The three lowest ⁵S° levels of Fe²²⁺, by Lehmann's method

Fe²²⁺ has four electrons around a clamped point nucleus of charge Z = 26. In the continuum, H = Σᵢ(pᵢ²/2 − 26/rᵢ) + Σᵢ<ⱼ 1/rᵢⱼ hartree. The sector ⁵S° has spin 2, L = 0 and odd parity, with multiplets at E₁ ≤ E₂ ≤ …. Enclose E₁, E₂ and E₃.

Bounds and ranges are rounded outwards (lower ends down, upper ends up), with c and η rounded up. Gaps and the last table's ranges come from the printed numbers.

For a large nuclear charge Z, first-order perturbation theory gives:
order as Z → ∞ | configuration | energy | at Z = 26
1 | 1s2p³ | −(7/8)Z² + 1.1694Z | −561.10
2 | 1s2p²3p | −(29/36)Z² + 0.9126Z | −520.83
3 | 1s2p²4p | −(25/32)Z² + 0.7870Z | −507.66
4 | 1s2p²5p | −(77/100)Z² + 0.7272Z | −501.61

Lehmann's method needs a proved count of the ⁵S° levels below some ρ. Bazley's inequality 1/r₁₂ ≥ P(P r₁₂ P)⁻¹P gives solvable Hamiltonians below H, where P projects on pairs from a set of hydrogenic and compact Slater-type orbitals. All omitted orbitals of each l are lowered to the first of them (marked ≥) and feel no repulsion, so the lowest state that uses one is infinitely degenerate, and caps every bound.
orbitals | states | cap (core + omitted orbitals) | E₁ ≥ | E₂ ≥ | E₃ ≥ | E₄ ≥
no repulsion | – | – | −591.5 | −544.556 | −528.125 | −520.52
1s, 2p–5p | 20 | ⁴Pᵉ + ≥6p at −502.421 | −564.945 | −523.984 | −510.392 | −504.190
1s, 2p–6p + 5 compact | 392 | ⁴Pᵉ + ≥7p at −498.408 | −562.294 | −521.920 | −508.532 | −502.414
1s, 2p–6p + 25 compact | 19421 | ⁴Pᵉ + ≥7p at −498.240 | −561.966 | −521.540 | −508.242 | −502.121
1s, 2p–9p, 3d + 25 compact | 33528 | ⁴Pᵉ + ≥10p at −494.722 | −561.965 | −521.537 | −508.229 | −502.109

From above, 500 Gaussians exp(−Σ aᵢⱼ rᵢ·rⱼ) times u·(v × w), with u, v and w linear in the rᵢ, projected on ⁵S°, give E₁ ≤ −561.90731, E₂ ≤ −521.49609 and E₃ ≤ −508.1895. E₁ and E₂ are at least 40 apart; E₂ and E₃ are at least 13 apart; E₃ and E₄ are at least 6.0 apart. So exactly three levels lie below ρ = −502.109.

If (H − x)(H − ρ)/(H + c) is negative on a j-dimensional trial space, with H + c > 0, at least j levels lie between x and ρ. For normalized Ritz vectors ψᵢ with values Uᵢ, the inverse is needed only on Rᵢ = (H − Uᵢ)ψᵢ, and only from above (Goerisch). Split H into kinetic and potential energy, T + V. In this sector H ≥ −561.965, so a dilation gives 0.75T + V ≥ −561.965/0.75. Hence H + c ≥ 0.25(T + 40) for c = 760 ≥ 0.25 × 40 + 561.965/0.75. Heat kernels then give a matrix η ≥ ⟨Rᵢ,(T + 40)⁻¹Rⱼ⟩. As (ρ + c)/0.25 ≤ 1040, level i loses about 1040ηᵢᵢ/(ρ − Uᵢ) while that is well below the spacings. Otherwise a higher vector's loss can drag down the levels beneath it. The proved bounds solve the whole 3×3 problem, in ball arithmetic.
25 Gaussians (7.8 s):
  U₁ = −561.346, ‖R₁‖² = 50900, η₁₁ = 0.466, proved E₁ ≥ −600.7
  U₂ = −520.464, ‖R₂‖² = 53900, η₂₂ = 0.801, proved E₂ ≥ −569.3
  U₃ = −507.248, ‖R₃‖² = 53700, η₃₃ = 0.738, proved E₃ ≥ −558.0
70 Gaussians (38 s):
  U₁ = −561.879, ‖R₁‖² = 14000, loss ≈ 1040 × 0.0256/59.8 = 0.45, proved E₁ ≥ −562.321
  U₂ = −521.443, ‖R₂‖² = 15200, loss ≈ 1040 × 0.0384/19.3 = 2.1, proved E₂ ≥ −523.51
  U₃ = −508.131, ‖R₃‖² = 14600, loss ≈ 1040 × 0.0369/6.02 = 6.4, proved E₃ ≥ −514.27
200 Gaussians (230 s):
  U₁ = −561.9063, ‖R₁‖² = 3580, loss ≈ 1040 × 9.75×10⁻⁴/59.8 = 0.017, proved E₁ ≥ −561.9232
  U₂ = −521.4943, ‖R₂‖² = 4960, loss ≈ 1040 × 0.00186/19.4 = 0.10, proved E₂ ≥ −521.5931
  U₃ = −508.187, ‖R₃‖² = 5360, loss ≈ 1040 × 0.00229/6.08 = 0.39, proved E₃ ≥ −508.576
500 Gaussians (1400 s):
  U₁ = −561.90731, ‖R₁‖² = 891, loss ≈ 1040 × 6.21×10⁻⁵/59.8 = 0.0011, proved E₁ ≥ −561.90839
  U₂ = −521.49609, ‖R₂‖² = 927, loss ≈ 1040 × 1.24×10⁻⁴/19.4 = 0.0066, proved E₂ ≥ −521.50269
  U₃ = −508.1895, ‖R₃‖² = 912, loss ≈ 1040 × 1.45×10⁻⁴/6.08 = 0.025, proved E₃ ≥ −508.2142

Lower bounds with 500 Gaussians, and gaps relative to binding energies of about 70.6, 30.2 and 16.9:
method | E₁ | E₂ | E₃
comparison Hamiltonian | −561.965 (0.082%) | −521.537 (0.14%) | −508.229 (0.23%)
Lehmann without the weight 1/(H + c) | −658.4 (137%) | −577.2 (184%) | −568.8 (359%)
one vector, ρ = the next comparison level | −561.90877 (0.0021%) | −521.50551 (0.031%) | −508.2142 (0.15%)
one vector, ρ = the bound just proved for the level above | −561.90877 (0.0021%) | −521.50550 (0.031%) | −508.2142 (0.15%)
all three vectors together | −561.90839 (0.0015%) | −521.50269 (0.022%) | −508.2142 (0.15%)
For E₁, moving ρ from −521.537 to −502.109 by including the higher vectors narrows the gap by a factor of 1.4.

Only a core of unnatural parity couples with a free electron to S°. The ⁵S° continuum starts at the lowest ⁴Pᵉ level of Fe²³⁺, which a separate calculation puts in [−491.3111, −491.3108]. The best enclosures follow, with each binding energy also written as 264.5/ν². The last two columns are the trial states', and uncertified.
i | Eᵢ | Eᵢ − E₁ | binding | ν | ⟨Σrᵢ⟩ | repulsion
1 | [−561.90839, −561.90731] | 0 | [70.5962, 70.5976] | [1.935610, 1.935630] | 0.671 | 28.77
2 | [−521.50269, −521.49609] | [40.4046, 40.4123] | [30.1849, 30.1919] | [2.95983, 2.96018] | 0.990 | 22.38
3 | [−508.2142, −508.1895] | [53.693, 53.719] | [16.878, 16.904] | [3.9556, 3.9587] | 1.44 | 19.40